Thermal correlation of the spin-½ compass–Heisenberg model on the simple cubic lattice at T = 16

The infinite simple cubic lattice has a site at each integer (x,y,z). Sites that differ by (1,0,0) share a bond of type 1, that differ by (0,1,0) share a bond of type 2, and those that differ by (0,0,1) share a bond of type 3. Each site has Pauli matrices X, Y, Z, and H is the sum of −2 XᵢXⱼ + YᵢYⱼ + ZᵢZⱼ over bonds of type 1, XᵢXⱼ − 2 YᵢYⱼ + ZᵢZⱼ over bonds of type 2 and XᵢXⱼ + YᵢYⱼ − 2 ZᵢZⱼ over bonds of type 3. Bound ⟨X₁X₂⟩, where spin 1 is on the site at (0,0,0) and spin 2 is on the site at (1,0,0), in any equilibrium state at temperature T = 16 that has all of H's symmetries.

Bounds are rounded outwards (lower ones down, upper ones up), unless marked "about". Gaps come from the printed numbers.

In equilibrium no local operator a can lower the free energy, which gives the energy–entropy balance ⟨a†[H,a]⟩/T ≥ ⟨a†a⟩ ln(⟨a†a⟩/⟨aa†⟩). The right side is convex, and so at least its tangent (1 + t)⟨a†a⟩ − c⟨aa†⟩ whenever c ≥ eᵗ.

Number the nearby sites 3 = (−1,0,0), 4 = (0,1,0), 5 = (0,−1,0), 6 = (0,0,1), 7 = (0,0,−1), 8 = (2,0,0), 9 = (1,1,0), 10 = (1,−1,0), 11 = (1,0,1), 12 = (1,0,−1). Then [H, X₁] = −2iZ₁Y₂ − 2iZ₁Y₃ + 2iY₁Z₂ + 2iY₁Z₃ + 4iZ₁Y₄ + 4iZ₁Y₅ + 2iY₁Z₄ + 2iY₁Z₅ − 2iZ₁Y₆ − 2iZ₁Y₇ − 4iY₁Z₆ − 4iY₁Z₇ and [H, Z₁] = 4iY₁X₂ + 4iY₁X₃ + 2iX₁Y₂ + 2iX₁Y₃ − 2iY₁X₄ − 2iY₁X₅ − 4iX₁Y₄ − 4iX₁Y₅ − 2iY₁X₆ − 2iY₁X₇ + 2iX₁Y₆ + 2iX₁Y₇, and so on. Symmetry, with complex conjugation, reduces the averages needed below to m₁ = ⟨X₁X₂⟩, m₂ = ⟨Z₁Z₂⟩, m₃ = ⟨Z₂Z₃⟩, m₄ = ⟨X₂X₄⟩, m₅ = ⟨Z₂Z₄⟩ and m₆ = ⟨X₂X₃⟩. Each inequality is scaled to whole numbers.

For a lower bound:
a = X₁X₂ − Y₁Y₂ has ⟨a†a⟩ = 2 + 2m₂, ⟨aa†⟩ = 2 + 2m₂ and ⟨a†[H,a]⟩ = 56m₁ − 52m₂ − 8m₃ + 32m₄ − 16m₅, and with t = 0, c = 1 gives 14m₁ − 13m₂ − 2m₃ + 8m₄ − 4m₅ ≥ 0.
a = −Y₁Y₂ + Z₁Z₂ has ⟨a†a⟩ = 2 + 2m₁, ⟨aa†⟩ = 2 + 2m₁ and ⟨a†[H,a]⟩ = 48m₁ − 56m₂ − 32m₄ + 16m₆, and with t = 0, c = 1 gives 6m₁ − 7m₂ − 4m₄ + 2m₆ ≥ 0.
a = −iY₂ + X₁Z₂ + iY₁ has ⟨a†a⟩ = 3 − 2m₁ − 4m₂, ⟨aa†⟩ = 3 + 2m₁ and ⟨a†[H,a]⟩ = −4 + 60m₁ − 48m₂ + 4m₃ + 8m₅ − 8m₆, and with t = 1/4, c = 9/7 gives −4 + 247m₁ + 56m₂ + 7m₃ + 14m₅ − 14m₆ ≥ 0.
a = X₂ − X₁ − iY₁Z₂ + iZ₁Y₂ has ⟨a†a⟩ = 4 − 4m₁ − 8m₂, ⟨aa†⟩ = 4 − 4m₁ + 8m₂ and ⟨a†[H,a]⟩ = 16 + 64m₁ − 112m₂ + 16m₃ − 32m₄ + 32m₅ − 16m₆, and with t = 1/2, c = 5/3 gives 5 + 10m₁ + 55m₂ + 3m₃ − 6m₄ + 6m₅ − 3m₆ ≥ 0.
Added with weights 9, 15, 2, 2, these make 2 + 730m₁ + 2m₃ + 4m₅ − 4m₆ ≥ 0. As no m exceeds 1 in size, m₁ ≥ −6/365, about −0.016.

For an upper bound:
a = −Y₁Y₂ − Z₁Z₂ has ⟨a†a⟩ = 2 − 2m₁, ⟨aa†⟩ = 2 − 2m₁ and ⟨a†[H,a]⟩ = 48m₁ − 56m₂ + 32m₄ − 16m₆, and with t = 0, c = 1 gives 6m₁ − 7m₂ + 4m₄ − 2m₆ ≥ 0.
a = −iY₂ − X₁Z₂ − iY₁ − Z₁X₂ has ⟨a†a⟩ = 4 + 4m₁, ⟨aa†⟩ = 4 − 4m₁ + 8m₂ and ⟨a†[H,a]⟩ = 24 + 104m₁ − 80m₂ − 32m₄ + 16m₆, and with t = 1, c = 11/4 gives 9 − 25m₁ + 34m₂ − 4m₄ + 2m₆ ≥ 0.
a = −iY₂ − X₁Z₂ + iY₁ + Z₁X₂ has ⟨a†a⟩ = 4 + 4m₁, ⟨aa†⟩ = 4 − 4m₁ − 8m₂ and ⟨a†[H,a]⟩ = 8 + 88m₁ − 80m₂ − 32m₄ + 16m₆, and with t = 1, c = 11/4 gives 7 − 27m₁ − 54m₂ − 4m₄ + 2m₆ ≥ 0.
Added with weights 13, 9, 4, these make 109 − 255m₁ − m₂ ≥ 0. As no m exceeds 1 in size, m₁ ≤ 22/51, about 0.431.

Imposing this for every a on k connected sites, at 12 equally spaced t up to ±0.6875, with stationarity and positive density matrices on k + 1 sites, is a semidefinite program. Gaps are relative to a 14-site cluster's uncertified 0.12.
k | shapes of k sites | unknown averages | m₁ ≥ | m₁ ≤ | gap | time
1 | 1 | 2 | −1.000 | 1.000 | 1667% | 0.05 s
2 | 1 | 6 | −0.004 | 0.436 | 367% | 0.09 s
3 | 2 | 96 | 0.050 | 0.280 | 192% | 2 s
The short upper bound above beats the row k = 2, whose grid lacks its t = 0 and 1.

At k = 3, the range is [−0.578, 0.578] without the balance inequalities, [0.046, 0.578] with only the negative t, [0.047, 0.280] with only the positive t, and [0.049, 0.293] with four t up to ±0.5625. Leaving out stationarity changes neither end by as much as 0.001. At other temperatures, with the t spaced to suit, it is [0.025, 0.039] at T = 64, [0.041, 0.097] at T = 32, [0.010, 0.578] at T = 8 and [−0.100, 0.578] at T = 4.